A lower bound from an effective Hamiltonian: H₄⁻ as a flat three-armed star with edges of 1.50 Å

H₄⁻, as a flat three-armed star (centre last) with edges of 1.50 Å. We keep all 5 electrons, in 4 delocalized ROHF/STO-6G orbitals of the doublet, named by their main parts. Filled in the mean field: 1 = s(H1) + s(H2) + s(H3) + s(H4), 2 = s(H1) − s(H2) − s(H3). Half filled: 3 = s(H2) − s(H3). Empty: 4 = s(H1) + s(H2) + s(H3) − s(H4).
H = Σ h_pq E_pq + ½ Σ (pq|rs) (E_pq E_rs − δ_qr E_ps), where E_pq = a†_p↑ a_q↑ + a†_p↓ a_q↓. It is defined by these rounded integrals, in millihartree, with h_pq = h_qp and (pq|rs) = (qp|rs) = (rs|pq). Any others are small, and are set to zero.
h11 = −1506, h22 = −1205, h33 = −1202, h44 = −1119, h12 = −40, h14 = 151, h24 = 3
(11|11) = 441, (11|22) = 355, (11|33) = 381, (11|44) = 464, (22|22) = 483, (22|33) = 306, (22|44) = 398, (33|33) = 498, (33|44) = 352, (44|44) = 526
(12|12) = 95, (13|13) = 123, (14|14) = 132, (23|23) = 102, (24|24) = 120, (34|34) = 76
(11|12) = 1, (11|14) = −89, (11|24) = −34, (22|12) = 83, (22|14) = 26, (22|24) = 101, (33|12) = −99, (33|14) = 25, (33|24) = −100, (44|12) = 41, (44|14) = −119, (44|24) = −2
(12|14) = −20, (12|24) = 93, (13|23) = −111, (13|34) = 92, (14|24) = 29, (23|34) = −87

The aim is a lower bound on the lowest doublet level of one symmetry from a small matrix. The search is for the few configurations that have to be treated exactly. The exact low levels and their states were computed first, by diagonalization. No proof relies on them, but they were used to pose the problem, and help to choose the symmetry, where to start, which bounds to try or keep and when to stop. A ket such as |2uud⟩ is the normalized, spin-adapted configuration with those occupations n1, n2, …, where u and d are single electrons that raise and lower the running spin by ½ (Condon–Shortley phases, creators in orbital order). Numbers are shown rounded, so 0.00 need not be exactly zero, and bounds are rounded outwards. Any number whose inputs aren't all shown comes from unrounded values, and a list of the lowest or largest may stop within a tie.

Setting up
Every term of H conserves the parity of n3. E₁ ≤ E₂ ≤ … are the levels of H on the 9 doublet configurations of 5 electrons with n3 odd.
Measure energies from ⟨22u0|H|22u0⟩ = 2h11 + 2h22 + h33 + (11|11) + (22|22) + 4(11|22) + 2(11|33) + 2(22|33) − 2(12|12) − (13|13) − (23|23) = −2·1506 − 2·1205 − 1202 + 441 + 483 + 4·355 + 2·381 + 2·306 − 2·95 − 123 − 102 = −3321. The mean field of |22u0⟩, F_pq = h_pq + Σ_r n_r [(pq|rr) − ½(pr|rq)], has F11 = −130.5, F22 = 148, F33 = 196 and F44 = 667, with the rest at most 0.5 in size.
The lowest diagonal energies:
  |22u0⟩ at 0
  ⟨2uud|H|2uud⟩ = F44 − F22 − (22|44) − ½(23|23) + 1.5(24|24) + (34|34) = 667 − 148 − 398 − ½·102 + 1.5·120 + 76 = 326
  ⟨2udu|H|2udu⟩ = F44 − F22 − (22|44) + 1.5(23|23) + ½(24|24) = 667 − 148 − 398 + 1.5·102 + ½·120 = 334
  |u2ud⟩ at 546, |u2du⟩ at 584

Round 1
Gershgorin's theorem, with positive weights w, comes from a square (w_g c_f ± w_f c_g)² in the amplitudes of each two coupled configurations. Outside a chosen model space, it puts H above the diagonal matrix G_f = H_ff − R_f/w_f, with R_f = Σ |H_fg| w_g over the others outside. If the model space has m configurations, then by min-max level m + 1 is at least the lowest row G_f.
Take |22u0⟩ as the model space. To reach a target t, start at w = 1 and keep raising each weight to the first whole number above R_f/(H_ff − t).
Take the target t = −70, the best for the fold below of ten that were tried, each raised by bisection as far as limited weights allow. Two rows fall short, needing 606/396 = 1.5 for |2uud⟩ and 571/404 = 1.4 for |2udu⟩. The weights settle at 5 for |2uud⟩ and |2udu⟩; 4 for |20u2⟩; 3 for |u2ud⟩, |u2du⟩, |udu2⟩ and |uud2⟩; 2 for |02u2⟩. For example:
  |2uud⟩: 326 − (246·3 to |udu2⟩ + 141·3 to |uud2⟩ + 781 to 5 others)/5 = −62
Let i and j run over a model space, and on the span of the other configurations let H be at least a diagonal matrix with entries b_f > e. Completing the square in their amplitudes folds them into the effective Hamiltonian M_ij = H_ij − Σ_f H_if H_fj/(b_f − e) (Löwdin's partitioning). As H − e has no more negative eigenvalues than M − e, and M falls as e rises, level k is at least the lesser of e and M's k-th eigenvalue.
Fold into |22u0⟩, with b_f = G_f and e = −234. This e is a round value near the best one, which was found numerically. The largest terms:
  |2udu⟩: coupling −92; H_ff = 334, b_f − e = 180
  |20u2⟩: coupling 120; H_ff = 695, b_f − e = 315
  |u2du⟩: coupling 98; H_ff = 584, b_f − e = 179
  |02u2⟩: coupling 132; H_ff = 970, b_f − e = 348
Then:
  M11 = 0 − 98²/179 − 132²/348 − 92²/180 − … = −235.5
So E₁ ≥ −235.5.
A configuration with the coupling v to M's eigenvector costs the bound v²/(b_f − e), against a second-order estimate of v²/(H_ff − e). Moving it into the model space should save about the difference, but moving in a low configuration may instead raise every b_f.
Candidates:
  |2uud⟩: H_ff = 326, v = 54, cost 17, estimate 5.2
  |2udu⟩: H_ff = 334, v = −92, cost 47, estimate 15
  |u2du⟩: H_ff = 584, v = 98, cost 53, estimate 12
  |02u2⟩: H_ff = 970, v = 132, cost 50, estimate 14
Moving in each one, with a new scan of the targets for each:
  |2uud⟩, with t = 0.4 H_ff − 140: E₁ ≥ −186
  |2udu⟩, with t = 0.5 H_ff − 200: E₁ ≥ −185
  |u2du⟩, with t = 10: E₁ ≥ −176
  |02u2⟩, with t = −20: E₁ ≥ −206

Round 2
Take |22u0⟩ and |u2du⟩ as the model space.
Take the target t = 10. Two rows fall short, needing 581/316 = 1.8 for |2uud⟩ and 378/324 = 1.2 for |2udu⟩. The weights settle at 8 for |2uud⟩; 6 for |2udu⟩; 5 for |u2ud⟩ and |20u2⟩; 4 for |udu2⟩ and |uud2⟩; 3 for |02u2⟩. For example:
  |2uud⟩: 326 − (246·4 to |udu2⟩ + 141·4 to |uud2⟩ + 957 to 4 others)/8 = 13
Fold into |22u0⟩ and |u2du⟩, with b_f = G_f and e = −176. The largest terms:
  |2uud⟩: couplings 54, 25; H_ff = 326, b_f − e = 189
  |2udu⟩: couplings −92, −193.5; H_ff = 334, b_f − e = 203
  |20u2⟩: couplings 120, 66; H_ff = 695, b_f − e = 242
  |u2ud⟩: couplings −56, 48; H_ff = 546, b_f − e = 273
  |02u2⟩: couplings 132, −76; H_ff = 970, b_f − e = 459
Then:
  M11 = 0 − 120²/242 − 92²/203 − 132²/459 − … = −174.5
  M22 = 584 − 193.5²/203 − 66²/242 − 76²/459 − … = 337.6
  M12 = 97.6 − 92·193.5/203 − 120·66/242 + 132·76/459 + … = −5.7
M's lower triangle:
  |22u0⟩: −174.47
  |u2du⟩: −5.7, 337.57
Its eigenvalues are −174.5 and 337.6. So E₁ ≥ −176.
The eigenvector for E₁ is (1.00, 0.01). Candidates:
  |2uud⟩: H_ff = 326, v = 54, cost 16, estimate 5.8
  |2udu⟩: H_ff = 334, v = −94, cost 44, estimate 17
  |20u2⟩: H_ff = 695, v = 121, cost 60, estimate 17
Moving in each one, with a new scan of the targets for each:
  |2uud⟩, with t = 0.4 H_ff − 50: E₁ ≥ −137
  |2udu⟩, with t = 20: E₁ ≥ −170
  |20u2⟩, with t = 90: E₁ ≥ −141

Round 3
Take |22u0⟩, |u2du⟩ and |2uud⟩ as the model space.
Take the target t = 0.4 H_ff − 50. Three rows fall short, needing 340/250 = 1.4 for |2udu⟩, 429/378 = 1.1 for |u2ud⟩ and 552/467 = 1.2 for |20u2⟩. The weights settle at 15 for |2udu⟩; 13 for |20u2⟩; 11 for |u2ud⟩; 10 for |uud2⟩; 7 for |02u2⟩; 6 for |udu2⟩. For example:
  |2udu⟩: 334 − (165·13 to |20u2⟩ + 85·10 to |uud2⟩ + 675 to 3 others)/15 = 89
Fold into |22u0⟩, |u2du⟩ and |2uud⟩, with b_f = 0.4 H_ff − 50 and e = −137. The largest terms:
  |2udu⟩: couplings −92, −193.5, 38; H_ff = 334, b_f − e = 221
  |20u2⟩: couplings 120, 66, 73; H_ff = 695, b_f − e = 365
  |uud2⟩: couplings 0, 48, −141; H_ff = 855.5, b_f − e = 429
  |udu2⟩: couplings −41, −39.5, −246; H_ff = 820.5, b_f − e = 415
  |02u2⟩: couplings 132, −76, −24; H_ff = 970, b_f − e = 475
Then:
  M11 = 0 − 120²/365 − 92²/221 − 132²/475 − … = −128.9
  M22 = 584 − 193.5²/221 − 76²/475 − 66²/365 − … = 373.4
  M33 = 326 − 246²/415 − 141²/429 − 73²/365 − … = 100.5
  M12 = 97.6 − 92·193.5/221 − 120·66/365 + 132·76/475 + … = 21.6
  M13 = 53.9 − 41·246/415 − 120·73/365 + 92·38/221 + … = 38.7
M's lower triangle:
  |22u0⟩: −128.88
  |u2du⟩: 21.6, 373.4
  |2uud⟩: 38.73, 24.5, 100.52
Its eigenvalues are −135.8, 104.1 and 376.8. So E₁ ≥ −137.
The eigenvector for E₁ is (0.99, −0.03, −0.16). Candidates:
  |2udu⟩: H_ff = 334, v = −90, cost 37, estimate 17
  |20u2⟩: H_ff = 695, v = 105, cost 30, estimate 13
  |02u2⟩: H_ff = 970, v = 137, cost 39, estimate 17
Moving in each one, with a new scan of the targets for each, but keeping equal weights where they do nearly as well:
  |2udu⟩, with equal weights: E₁ ≥ −124.8
  |20u2⟩, with t = 230: E₁ ≥ −106.8
  |02u2⟩, with t = 170: E₁ ≥ −107.0

Round 4
Take |22u0⟩, |u2du⟩, |2uud⟩ and |20u2⟩ as the model space.
Take the target t = 230. One row falls short, needing 174/104 = 1.7 for |2udu⟩. The weights settle at 2 for |2udu⟩ and |u2ud⟩; 1 elsewhere. For example:
  |2udu⟩: 334 − (85 to |uud2⟩ + 25.1·2 to |u2ud⟩ + 64 to 2 others)/2 = 234
Fold into |22u0⟩, |u2du⟩, |2uud⟩ and |20u2⟩, with b_f = G_f and e = −106.8. The largest terms:
  |2udu⟩: couplings −92, −193.5, 38, 165; H_ff = 334, b_f − e = 341
  |u2ud⟩: couplings −56, 48, 57.5, 114; H_ff = 546, b_f − e = 483
  |uud2⟩: couplings 0, 48, −141, 136; H_ff = 855.5, b_f − e = 409
  |udu2⟩: couplings −41, −39.5, −246, −42; H_ff = 820.5, b_f − e = 570
  |02u2⟩: couplings 132, −76, −24, 95; H_ff = 970, b_f − e = 652
Then:
  M11 = 0 − 132²/652 − 92²/341 − 56²/483 − … = −61.0
  M22 = 584 − 193.5²/341 − 76²/652 − 48²/409 − … = 452.2
  M33 = 326 − 246²/570 − 141²/409 − 57.5²/483 − … = 159.4
  M44 = 695 − 165²/341 − 136²/409 − 114²/483 − … = 525.9
  M24 = 65.8 + 193.5·165/341 − 48·136/409 − 48·114/483 + … = 140.6
M's lower triangle:
  |22u0⟩: −61.0
  |u2du⟩: 63.7, 452.2
  |2uud⟩: 58.1, 37.5, 159.35
  |20u2⟩: 155.64, 140.6, 73.8, 525.9
Its eigenvalues are −106.8, 147.3, 348.9 and 686.9. So E₁ ≥ −106.8.

A trial state for E₁
Let ψ be the normalized lowest state in a trial space of selected configurations, with the mean μ (an upper bound), the residual r = (H − μ)ψ and the variance σ² = |r|². Select |22u0⟩, |u2du⟩, |2uud⟩ and |20u2⟩. Then μ = −36.29 and σ² = 31800. Here ψ = 0.98|22u0⟩ − 0.14|20u2⟩ − 0.13|u2du⟩ − 0.11|2uud⟩.
The largest |r| are 129 on |02u2⟩, 90 on |2udu⟩ and 83 on |u2ud⟩. Add all above 50, which takes the trial space from four to seven configurations. Then μ = −87.3 and σ² = 149.

Result
So E₁ lies in [−106.8, −87.3], a window of 19.5. Diagonalization gives E₁ = −87.53 and E₂ = 165 (computed).

A second case: H₄⁻ as a flat three-armed star with edges of 1.25 Å

H₄⁻, as a flat three-armed star (centre last) with edges of 1.25 Å. We keep all 5 electrons, in 4 delocalized ROHF/STO-6G orbitals of the doublet, named by their main parts. Filled in the mean field: 1 = s(H1) + s(H2) + s(H3) + s(H4), 2 = s(H2) − s(H3). Half filled: 3 = s(H1). Empty: 4 = s(H2) + s(H3) − s(H4).
Now H has these integrals:
h11 = −1716, h22 = −1316, h33 = −1307, h44 = −1137, h13 = −7, h14 = 179, h34 = 51
(11|11) = 486, (11|22) = 423, (11|33) = 378, (11|44) = 517, (22|22) = 524, (22|33) = 286, (22|44) = 445, (33|33) = 642, (33|44) = 373, (44|44) = 584
(12|12) = 125, (13|13) = 79, (14|14) = 134, (23|23) = 47, (24|24) = 122, (34|34) = 50
(11|13) = −27, (11|14) = −92, (11|34) = −2, (22|13) = −84, (22|14) = 40, (22|34) = −66, (33|13) = 126, (33|14) = −24, (33|34) = 97, (44|13) = −39, (44|14) = −122, (44|34) = −5
(12|23) = −76, (12|24) = 116, (13|14) = −10, (13|34) = 53, (14|34) = −31, (23|24) = −74

The aim is a lower bound on the lowest doublet level of one symmetry from a small matrix. The search is for the few configurations that have to be treated exactly. Again the exact levels and states were used to pose the problem, and help to choose the symmetry, where to start, which bounds to try or keep and when to stop.

Setting up
Every term of H conserves the parity of n2. E₁ ≤ E₂ ≤ … are the levels of H on the 11 doublet configurations of 5 electrons with n2 even.
Measure energies from ⟨22u0|H|22u0⟩ = 2h11 + 2h22 + h33 + (11|11) + (22|22) + 4(11|22) + 2(11|33) + 2(22|33) − 2(12|12) − (13|13) − (23|23) = −2·1716 − 2·1316 − 1307 + 486 + 524 + 4·423 + 2·378 + 2·286 − 2·125 − 79 − 47 = −3717. The mean field of |22u0⟩ has F11 = −170.5, F22 = 191.5, F33 = 216, F44 = 879, F13 = −63 and F34 = 47.5, with the rest at most 0.5 in size.
The lowest diagonal energies:
  |22u0⟩ at 0
  ⟨u220|H|u220⟩ = F33 − F11 + ½(33|33) − (11|33) + ½(13|13) = 216 + 170.5 + ½·642 − 378 + ½·79 = 369
  |202u⟩ at 612
  ⟨220u|H|220u⟩ = F44 − F33 + ½(33|33) − (33|44) + ½(34|34) = 879 − 216 + ½·642 − 373 + ½·50 = 636
  ⟨u2du|H|u2du⟩ = F44 − F11 − (11|44) + 1.5(13|13) + ½(14|14) = 879 + 170.5 − 517 + 1.5·79 + ½·134 = 718
  |u2ud⟩ at 744

Round 1
Take |22u0⟩ as the model space.
Take the target t = 0.6 H_ff − 300, the best for the fold below of ten that were tried, each raised by bisection as far as limited weights allow. Five rows fall short, the worst needing 598/448 = 1.3 for |u220⟩, 680/545 = 1.2 for |202u⟩ and 660/587 = 1.1 for |u2du⟩. The weights settle at 27 for |u220⟩; 26 for |202u⟩; 24 for |u2du⟩; 22 for |220u⟩; 20 for |20u2⟩; 19 for |u2ud⟩; 17 for |u022⟩; 15 for |022u⟩; 12 for |02u2⟩; 10 for |u202⟩. For example:
  |u220⟩: 369 − (116·26 to |202u⟩ + 122·17 to |u022⟩ + 6549 to 6 others)/27 = −62
Fold into |22u0⟩, with b_f = 0.6 H_ff − 300 and e = −115. This e is a round value near the best one, which was found numerically. The largest terms:
  |202u⟩: coupling 74; H_ff = 612, b_f − e = 182
  |20u2⟩: coupling 122; H_ff = 947, b_f − e = 383
  |u2du⟩: coupling 56; H_ff = 718, b_f − e = 246
  |02u2⟩: coupling 134; H_ff = 1369, b_f − e = 636
Then:
  M11 = 0 − 122²/383 − 74²/182 − 134²/636 − … = −115.8
So E₁ ≥ −115.8.
Candidates:
  |202u⟩: H_ff = 612, v = 74, cost 30, estimate 7.5
  |20u2⟩: H_ff = 947, v = 122, cost 39, estimate 14
  |u220⟩: H_ff = 369, v = 0, cost 0, estimate 0
Moving in each one, with a new scan of the targets for each:
  |202u⟩, with t = 120: E₁ ≥ −85.5
  |20u2⟩, with t = 50: E₁ ≥ −84.8
  |u220⟩, with t = 0.6 H_ff − 210: E₁ ≥ −100.6

Round 2
Take |22u0⟩ and |20u2⟩ as the model space.
Take the target t = 50. One row falls short, needing 598/319 = 1.9 for |u220⟩. The weights settle at 3 for |u220⟩; 2 for |202u⟩, |220u⟩, |u2du⟩ and |u2ud⟩; 1 elsewhere. For example:
  |u220⟩: 369 − (116·2 to |202u⟩ + 108·2 to |u2ud⟩ + 504 to 6 others)/3 = 52
Fold into |22u0⟩ and |20u2⟩, with b_f = G_f and e = −84.8. The largest terms:
  |220u⟩: couplings −1, 74; H_ff = 636, b_f − e = 265
  |202u⟩: couplings 74, −149; H_ff = 612, b_f − e = 238
  |u2ud⟩: couplings −33, 142; H_ff = 744, b_f − e = 455
  |u2du⟩: couplings 56, 82; H_ff = 718, b_f − e = 242
  |02u2⟩: couplings 134, 125; H_ff = 1369, b_f − e = 826
Then:
  M11 = 0 − 74²/238 − 134²/826 − 56²/242 − … = −61.6
  M22 = 947 − 149²/238 − 142²/455 − 82²/242 − … = 726.4
  M12 = 122 + 74·149/238 − 134·125/826 − 56·82/242 + … = 137.0
M's lower triangle:
  |22u0⟩: −61.64
  |20u2⟩: 137.0, 726.4
Its eigenvalues are −84.8 and 749.5. So E₁ ≥ −84.8.
The eigenvector for E₁ is (0.99, −0.17). Candidates:
  |202u⟩: H_ff = 612, v = 98, cost 40, estimate 14
  |u220⟩: H_ff = 369, v = 0, cost 0, estimate 0
  |02u2⟩: H_ff = 1369, v = 111, cost 15, estimate 8.5
Moving in each one, with a new scan of the targets for each:
  |202u⟩, with t = 0.7 H_ff − 210: E₁ ≥ −59.7
  |u220⟩, with t = 270: E₁ ≥ −70.4
  |02u2⟩, with t = 0.6 H_ff − 210: E₁ ≥ −83.7

Round 3
Take |22u0⟩, |20u2⟩ and |202u⟩ as the model space.
Take the target t = 0.7 H_ff − 210. Three rows fall short, needing 482/321 = 1.5 for |u220⟩, 462/401 = 1.2 for |220u⟩ and 470/425 = 1.1 for |u2du⟩. The weights settle at 32 for |u220⟩; 28 for |220u⟩ and |u2du⟩; 23 for |u2ud⟩; 19 for |u022⟩; 17 for |022u⟩; 14 for |02u2⟩; 13 for |u202⟩. For example:
  |u220⟩: 369 − (108·23 to |u2ud⟩ + 122·19 to |u022⟩ + 5420 to 5 others)/32 = 50
Fold into |22u0⟩, |20u2⟩ and |202u⟩, with b_f = 0.7 H_ff − 210 and e = −59.7. The largest terms:
  |u220⟩: couplings 0, 0, −116; H_ff = 369, b_f − e = 108
  |u2ud⟩: couplings −33, 142, 0; H_ff = 744, b_f − e = 370.5
  |u2du⟩: couplings 56, 82, 107; H_ff = 718, b_f − e = 352
  |022u⟩: couplings 10, 0, 125; H_ff = 1014, b_f − e = 559.5
  |02u2⟩: couplings 134, 125, 0; H_ff = 1369, b_f − e = 808
Then:
  M11 = 0 − 134²/808 − 56²/352 − 33²/370.5 − … = −35.4
  M22 = 947 − 142²/370.5 − 125²/808 − 82²/352 − … = 825.7
  M33 = 612 − 116²/108 − 107²/352 − 125²/559.5 − … = 395.0
  M23 = −149 − 82·107.5/352 − 74·47/295 + 45·136/765 = −177.8
  M12 = 122 − 134·125/808 − 56·82/352 + 33·142/370.5 + … = 98.3
M's lower triangle:
  |22u0⟩: −35.4
  |20u2⟩: 98.3, 825.67
  |202u⟩: 54.9, −177.82, 395.0
Its eigenvalues are −59.6, 349.3 and 895.55. So E₁ ≥ −59.7.
The eigenvector for E₁ is (0.97, −0.14, −0.17). Candidates:
  |220u⟩: H_ff = 636, v = −19.7, cost 1.3, estimate 0.56
  |u220⟩: H_ff = 369, v = 20.13, cost 3.8, estimate 0.95
  |u2ud⟩: H_ff = 744, v = −52.5, cost 7.5, estimate 3.4
  |02u2⟩: H_ff = 1369, v = 113, cost 16, estimate 8.9
Moving in each one, with a new scan of the targets for each, but keeping equal weights where they do nearly as well:
  |220u⟩, with t = 0.8 H_ff − 220: E₁ ≥ −54.4
  |u220⟩, with equal weights: E₁ ≥ −53.9
  |u2ud⟩, with t = 200: E₁ ≥ −54.8
  |02u2⟩, with t = 0.7 H_ff − 180: E₁ ≥ −53.9

Round 4
Take |22u0⟩, |20u2⟩, |202u⟩ and |u220⟩ as the model space. Equal weights give:
  |220u⟩: 636 − (211.4 to |u2du⟩ + 79 to |022u⟩ + 71 to |u202⟩ + 48 to 2 others) = 226.6
  |u2du⟩: 718 − (211.4 to |220u⟩ + 73 to |u2ud⟩ + 52.3 to |u022⟩ + 57 to 3 others) = 324
The other five rows are at least 431. So E₅ ≥ 226.
Fold into |22u0⟩, |20u2⟩, |202u⟩ and |u220⟩, with b_f = G_f and e = −53.9. The largest terms:
  |220u⟩: couplings −1, 74, 47, −53; H_ff = 636, b_f − e = 281
  |u2ud⟩: couplings −33, 142, 0, 108; H_ff = 744, b_f − e = 485
  |u2du⟩: couplings 56, 82, 107, −76; H_ff = 718, b_f − e = 378
  |u022⟩: couplings 0, −45, 136, 122; H_ff = 1308, b_f − e = 980
  |022u⟩: couplings 10, 0, 125, 42; H_ff = 1014, b_f − e = 692
  |02u2⟩: couplings 134, 125, 0, 31; H_ff = 1369, b_f − e = 1002
Then:
  M11 = 0 − 134²/1002 − 56²/378 − 33²/485 − … = −29.5
  M22 = 947 − 142²/485 − 74²/281 − 82²/378 − … = 845.0
  M33 = 612 − 107²/378 − 125²/692 − 136²/980 − … = 532.1
  M44 = 369 − 108²/485 − 76²/378 − 122²/980 − … = 298.6
  M23 = −149 − 82·107.5/378 − 74·47/281 + 45·136/980 = −178.5
M's lower triangle:
  |22u0⟩: −29.5
  |20u2⟩: 100.9, 845.0
  |202u⟩: 56.5, −178.5, 532.1
  |u220⟩: 12.2, −2.8, −109.93, 298.6
Its eigenvalues are −53.8, 253.3, 513.0 and 933.8. So E₁ ≥ −53.9.
The eigenvector for E₁ is (0.97, −0.14, −0.15, −0.08). Candidates:
  |220u⟩: H_ff = 636, v = −14.1, cost 0.71, estimate 0.29
  |u2ud⟩: H_ff = 744, v = −61, cost 7.7, estimate 4.7
  |u2du⟩: H_ff = 718, v = 33, cost 2.9, estimate 1.4
  |02u2⟩: H_ff = 1369, v = 110.6, cost 12, estimate 8.6
Moving in each one, with a new scan of the targets for each, but keeping equal weights where they do nearly as well:
  |220u⟩, with t = 0.7 H_ff + 10: E₁ ≥ −50.69
  |u2ud⟩, with equal weights: E₁ ≥ −51.33
  |u2du⟩, with equal weights: E₁ ≥ −51.33
  |02u2⟩, with equal weights: E₁ ≥ −51.46

Round 5
Take |22u0⟩, |20u2⟩, |202u⟩, |u220⟩ and |220u⟩ as the model space.
Take the target t = 0.7 H_ff + 10. Three rows fall short, needing 275/213 = 1.3 for |u2ud⟩, 297/294 = 1.0 for |022u⟩ and 411/401 = 1.0 for |02u2⟩. The weights settle at 36 for |u2ud⟩; 29 for |u022⟩; 28 for |u2du⟩ and |022u⟩; 27 for |02u2⟩; 19 for |u202⟩. For example:
  |u2ud⟩: 744 − (90.6·29 to |u022⟩ + 73·28 to |u2du⟩ + 3008 to 3 others)/36 = 531
Fold into |22u0⟩, |20u2⟩, |202u⟩, |u220⟩ and |220u⟩, with b_f = 0.7 H_ff + 10 and e = −50.69. The largest terms:
  |u2ud⟩: couplings −33, 142, 0, 108, 38; H_ff = 744, b_f − e = 581
  |u2du⟩: couplings 56, 82, 107, −76, −211; H_ff = 718, b_f − e = 563
  |u202⟩: couplings 31, 76, 0, 50, 71; H_ff = 1360, b_f − e = 1013
  |u022⟩: couplings 0, −45, 136, 122, 0; H_ff = 1308, b_f − e = 976
  |022u⟩: couplings 10, 0, 125, 42, 79; H_ff = 1014, b_f − e = 770
  |02u2⟩: couplings 134, 125, 0, 31, 10; H_ff = 1369, b_f − e = 1019
Then:
  M11 = 0 − 134²/1019 − 56²/563 − 33²/581 − … = −26.12
  M22 = 947 − 142²/581 − 125²/1019 − 82²/563 − … = 877.23
  M33 = 612 − 107.48²/563.3 − 125²/770.5 − 136²/976.3 = 552.27
  M44 = 369 − 108²/581 − 122²/976 − 76²/563 − … = 317.72
  M45 = −53 − 76·211/563 − 108·38/581 − 42·79/770 + … = −96.82
M's lower triangle:
  |22u0⟩: −26.12
  |20u2⟩: 103.18, 877.23
  |202u⟩: 61.72, −158.38, 552.27
  |u220⟩: 7.55, −17.14, −125.24, 317.724
  |220u⟩: 17.61, 88.96, 74.525, −96.817, 540.99
Its eigenvalues are −50.69, 251.19, 419.24, 686.63 and 955.72. So E₁ ≥ −50.69.
The eigenvector for E₁ is (0.98, −0.14, −0.15, −0.08, 0.00). Candidates:
  |u2ud⟩: H_ff = 744, v = −60, cost 6.2, estimate 4.5
  |u2du⟩: H_ff = 718, v = 34, cost 2.0, estimate 1.5
  |02u2⟩: H_ff = 1369, v = 111, cost 12, estimate 8.7
Moving in each one, with a new scan of the targets for each, but keeping equal weights where they do nearly as well:
  |u2ud⟩, with equal weights: E₁ ≥ −49.72
  |u2du⟩, with equal weights: E₁ ≥ −50.71
  |02u2⟩, with t = 620: E₁ ≥ −48.34

Round 6
Take |22u0⟩, |20u2⟩, |202u⟩, |u220⟩, |220u⟩ and |02u2⟩ as the model space.
Take the target t = 620. Two rows fall short, needing 147/98 = 1.5 for |u2du⟩ and 206/124 = 1.7 for |u2ud⟩. The weights settle at 3 for |u2du⟩ and |u2ud⟩; 1 elsewhere. For example:
  |u2ud⟩: 744 − (72.7·3 to |u2du⟩ + 91 to |u022⟩ + 43 to 2 others)/3 = 627
Fold into |22u0⟩, |20u2⟩, |202u⟩, |u220⟩, |220u⟩ and |02u2⟩, with b_f = G_f and e = −48.34. The largest terms:
  |u2ud⟩: couplings −33, 142, 0, 108, 38, 69; H_ff = 744, b_f − e = 675
  |u2du⟩: couplings 56, 82, 107, −76, −211, −35; H_ff = 718, b_f − e = 669
  |u202⟩: couplings 31, 76, 0, 50, 71, −146; H_ff = 1360, b_f − e = 1243
  |u022⟩: couplings 0, −45, 136, 122, 0, 76; H_ff = 1308, b_f − e = 764
  |022u⟩: couplings 10, 0, 125, 42, 79, −85; H_ff = 1014, b_f − e = 765
Then:
  M11 = 0 − 56²/669 − 33²/675 − 31²/1243 − … = −7.19
  M22 = 947 − 142²/675 − 82²/669 − 76²/1243 − … = 899.75
  M33 = 612 − 136²/764.5 − 125²/764.6 − 107.5²/669 = 550.10
  M44 = 369 − 122²/764 − 108²/675 − 76²/669 − … = 319.29
  M45 = −53 − 76·211/669 − 108·38/675 − 42·79/765 + … = −90.40
M's lower triangle:
  |22u0⟩: −7.19
  |20u2⟩: 120.21, 899.746
  |202u⟩: 63.39, −154.175, 550.10
  |u220⟩: 9.86, −9.19, −132.30, 319.29
  |220u⟩: 15.71, 87.596, 68.06, −90.40, 554.81
  |02u2⟩: 145.07, 128.305, 6.06, 14.43, 12.09, 1326.01
Its lowest eigenvalues are −48.33, 249.92, 436.25, 685.42 and 933.47. So E₁ ≥ −48.34.
The eigenvector for E₁ is (0.97, −0.14, −0.16, −0.08, 0.00, −0.09). Candidates:
  |u2ud⟩: H_ff = 744, v = −66.4, cost 6.5, estimate 5.6
  |u2du⟩: H_ff = 718, v = 35, cost 1.9, estimate 1.6
  |u022⟩: H_ff = 1308, v = −31.6, cost 1.3, estimate 0.74
Moving in each one, with a new scan of the targets for each:
  |u2ud⟩, with t = 690: E₁ ≥ −47.16
  |u2du⟩, with t = 690: E₁ ≥ −47.69
  |u022⟩, with t = 630: E₁ ≥ −47.18

Round 7
Take |22u0⟩, |20u2⟩, |202u⟩, |u220⟩, |220u⟩, |02u2⟩ and |u2ud⟩ as the model space.
Take the target t = 690. One row falls short, needing 74.2/28 = 2.65 for |u2du⟩. The weights settle at 3 for |u2du⟩; 1 elsewhere. For example:
  |u2du⟩: 718 − (52 to |u022⟩ + 17 to |u202⟩ + 4.9 to |022u⟩)/3 = 693
Fold into |22u0⟩, |20u2⟩, |202u⟩, |u220⟩, |220u⟩, |02u2⟩ and |u2ud⟩, with b_f = G_f and e = −47.16. The largest terms:
  |u2du⟩: couplings 56, 82, 107, −76, −211, −35, 73; H_ff = 718, b_f − e = 740
  |u202⟩: couplings 31, 76, 0, 50, 71, −146, −4.9; H_ff = 1360, b_f − e = 1256
  |u022⟩: couplings 0, −45, 136, 122, 0, 76, 91; H_ff = 1308, b_f − e = 1035
  |022u⟩: couplings 10, 0, 125, 42, 79, −85, −38; H_ff = 1014, b_f − e = 877
Then:
  M11 = 0 − 55.86²/740.4 − 31²/1256 − 10²/877 = −5.09
  M22 = 947 − 82²/740 − 76²/1256 − 45²/1035 = 931.36
  M33 = 612 − 136²/1035 − 125²/877.3 − 107.48²/740.4 = 560.72
  M44 = 369 − 122²/1035 − 76²/740 − 42²/877 − … = 342.74
  M45 = −53 − 76.37·211.4/740.4 − 42·79/877 − 50·71/1256 = −81.415
M's lower triangle:
  |22u0⟩: −5.09
  |20u2⟩: 113.94, 931.36
  |202u⟩: 64.47, −154.99, 560.72
  |u220⟩: 4.05, 10.74, −126.93, 342.74
  |220u⟩: 12.30, 93.13, 66.44, −81.41, 564.50
  |02u2⟩: 141.24, 141.05, 7.26, 28.28, 15.81, 1336.53
  |u2ud⟩: −38.00, 138.25, −17.06, 106.61, 62.44, 61.16, 727.26
Its lowest eigenvalues are −47.15, 254.31, 442.83, 686.28 and 694.98. So E₁ ≥ −47.16.

A trial state for E₁
Select |22u0⟩, |20u2⟩, |202u⟩, |u220⟩, |220u⟩, |02u2⟩ and |u2ud⟩. Then μ = −44.08 and σ² = 2480. Here ψ = 0.97|22u0⟩ − 0.15|202u⟩ − 0.15|20u2⟩ − 0.08|02u2⟩ + 0.08|u2ud⟩ − 0.06|u220⟩ + 0.02|220u⟩.
The largest |r| are 34 on |u2du⟩, 29 on |u202⟩ and 20 on |u022⟩. Add all above 20, which takes the trial space from seven to 10 configurations. Then μ = −46.75 and σ² = 60.1.

Result
So E₁ lies in [−47.16, −46.7], a window of 0.46. Diagonalization gives E₁ = −46.814 and E₂ = 244 (computed).